How much frustration a ferromagnet on the J₁–J₂–J₃ honeycomb lattice survives, J = (−1, −0.5, J₃)

Spins 1/2 sit on the infinite J₁–J₂–J₃ honeycomb lattice. Its 2D cell has two sites (A1, A2), and A2(−1,0) is A2 shifted by (−1,0) cells. Each cell's twelve bonds form three symmetry classes:
class 1, J₁ = −1: A1–A2, A1–A2(−1,0), A1–A2(0,−1) (first neighbours, making a connected net)
class 2, J₂ = −0.5: A1–A1(1,0), A1–A1(0,1), A1–A1(1,−1), A2–A2(1,0), A2–A2(0,1), A2–A2(1,−1) (second neighbours, making separate nets)
class 3, J₃ > 0: A1–A2(1,−1), A1–A2(−1,1), A1–A2(−1,−1) (third neighbours, making separate nets)
H = Σ J Sᵢ·Sⱼ counts each bond once, with ħ = 1. Bound J₃*, the largest J₃ at which the fully polarized state is a ground state.

Bounds are rounded outwards (lower ones down, upper ones up), and a tiny safety margin can shift even round values. Gaps and percentages come from the printed bounds.

Let p₁, p₂, p₃ average the singlet projector Π = 1/4 − S·S by class. A cell's energy exceeds the polarized state's by 3p₁ + 3p₂ − 3J₃p₃. Three spins obey aΠ₁₂ + bΠ₂₃ ≥ Π₁₃/(1/a + 1/b) for a, b > 0, like conductances in series. The path A1–A2–A2(1,−1) spans a class-3 bond. Sharing each ferromagnetic coupling among that path's symmetry copies gives 1 to its one class-1 bond and 1 to its one class-2 bond. So J₃* ≥ 1/(1 + 1) = 1/2.

To test a magnon, tilt the spins by small angles proportional to u = 0, 1 on A1, A2 in every cell. A bond's Π is then proportional to (Δu)², and by class Σ(Δu)² is 3 × 1² = 3, 0 and 3 × 1² = 3. So J₃* ≤ 3/3 = 1.

Each of these optimized states lies below the polarized one for J₃ over its entry, by interval arithmetic.
state | J₃* ≤
two magnons over 3000 nearby relative positions, with Bloch phases (0°, 0°) per cell | 0.940
three magnons over 9000 nearby relative positions, with Bloch phases (0°, 0°) per cell | 0.877
four magnons over 12000 nearby relative positions, with Bloch phases (0°, 0°) per cell | 0.838

Spread the coefficients of 3p₁ + 3p₂ − 3J₃p₃ over a cluster to make an operator W, perhaps with added terms whose weights cancel over equivalent places. If W ≥ 0, then summing its symmetry copies shows that no state lies below the polarized one, so J₃* ≥ J₃. Here are six of 50 clusters tried with tuned weights, each the best trade-off of bound and simplicity in its size range, except IV, picked as a weaker contrast:
I, a tetrahedron: A1, A2, A1(1,−1), A2(1,−1)
II, a tetrahedron with four of its 20 neighbours: A1, A2, A1(1,−1), A2(1,−1), A1(−1,1), A2(−1,1), A1(2,−2), A2(2,−2)
III, a 5-site simplex with six of its 19 neighbours: A1, A2, A1(1,0), A2(0,−1), A2(1,−1), A1(1,−1), A1(0,1), A2(0,1), A2(−1,1), A1(1,1), A1(−1,1)
IV, a 6-site simplex with six of its 18 neighbours: A1, A2, A1(1,0), A2(0,−1), A1(1,−1), A2(1,−1), A1(0,1), A1(0,−1), A2(1,0), A2(−1,0), A1(2,−1), A2(1,−2)
V, A1 with its twelve neighbours: A1, A2, A2(−1,0), A2(0,−1), A2(1,−1), A2(−1,1), A2(−1,−1), A1(1,0), A1(−1,0), A1(0,1), A1(0,−1), A1(1,−1), A1(−1,1)
VI, A1 with its twelve neighbours and one further site: A1, A2, A2(−1,0), A2(0,−1), A2(−1,−1), A1(−1,0), A1(0,−1), A1(1,−1), A1(−1,1), A1(1,0), A1(0,1), A2(1,−1), A2(−1,1), A1(1,1)
The table has the best J₃ at which a search by Newton's method certified each, to 0.001, with the number of free weights in brackets.
cluster | sites | equal weights | tuned weights | added pair terms | added four-site terms | gap relative to 0.838 | seconds
I | 4 | 0.499 | none free | none free | none free | 40% | <0.1
II | 8 | 0.576 | 0.603 (3) | none free | 0.603 (13) | 28% | 0.9
III | 11 | 0.561 | 0.650 (16) | 0.658 (24) | not run | 21% | 5
IV | 12 | 0.433 | 0.558 (3) | none free | not run | 33% | 1
V | 13 | 0.605 | 0.665 (7) | 0.673 (10) | not run | 20% | 9
VI | 14 | 0.575 | 0.670 (24) | 0.676 (42) | not run | 19% | 38

At J₃ = 0.66, number the sites of V from 1 to 13 and share out these weights evenly:
Π, class 1, total 3: 1.9 over 1–2, 1–3, 1–4; −0.2 over 2–8, 2–10, 3–9, 3–13, 4–11, 4–12; 1.3 over 5–8, 5–12, 6–10, 6–13, 7–9, 7–11
Π, class 2, total 3: 1.9 over 1–8, 1–9, 1–10, 1–11, 1–12, 1–13; 0 over 2–3, 2–4, 3–4; 1.3 over 2–5, 2–6, 3–6, 3–7, 4–5, 4–7; 0 over 8–10, 9–13, 11–12; −0.2 over 8–12, 9–11, 10–13
Π, class 3, total −1.98: −1.4 over 1–5, 1–6, 1–7; −0.58 over 2–12, 2–13, 3–10, 3–11, 4–8, 4–9
Interval Cholesky factorization proves W ≥ 0.0013 outside the polarized multiplet, where it vanishes, so J₃* ≥ 0.66. The table's 0.665 comes from a separate certificate at that J₃, with the weights tuned to seven decimals.

The best lower bound is the table's entry for VI with added pair terms, whose certificate isn't printed. So 0.676 ≤ J₃* ≤ 0.838. Cluster VI closes 52% of the distance from 0.5 to 0.838. The softest single magnon found would put the threshold at 1.000, which the state of four magnons proves too high by at least 0.162.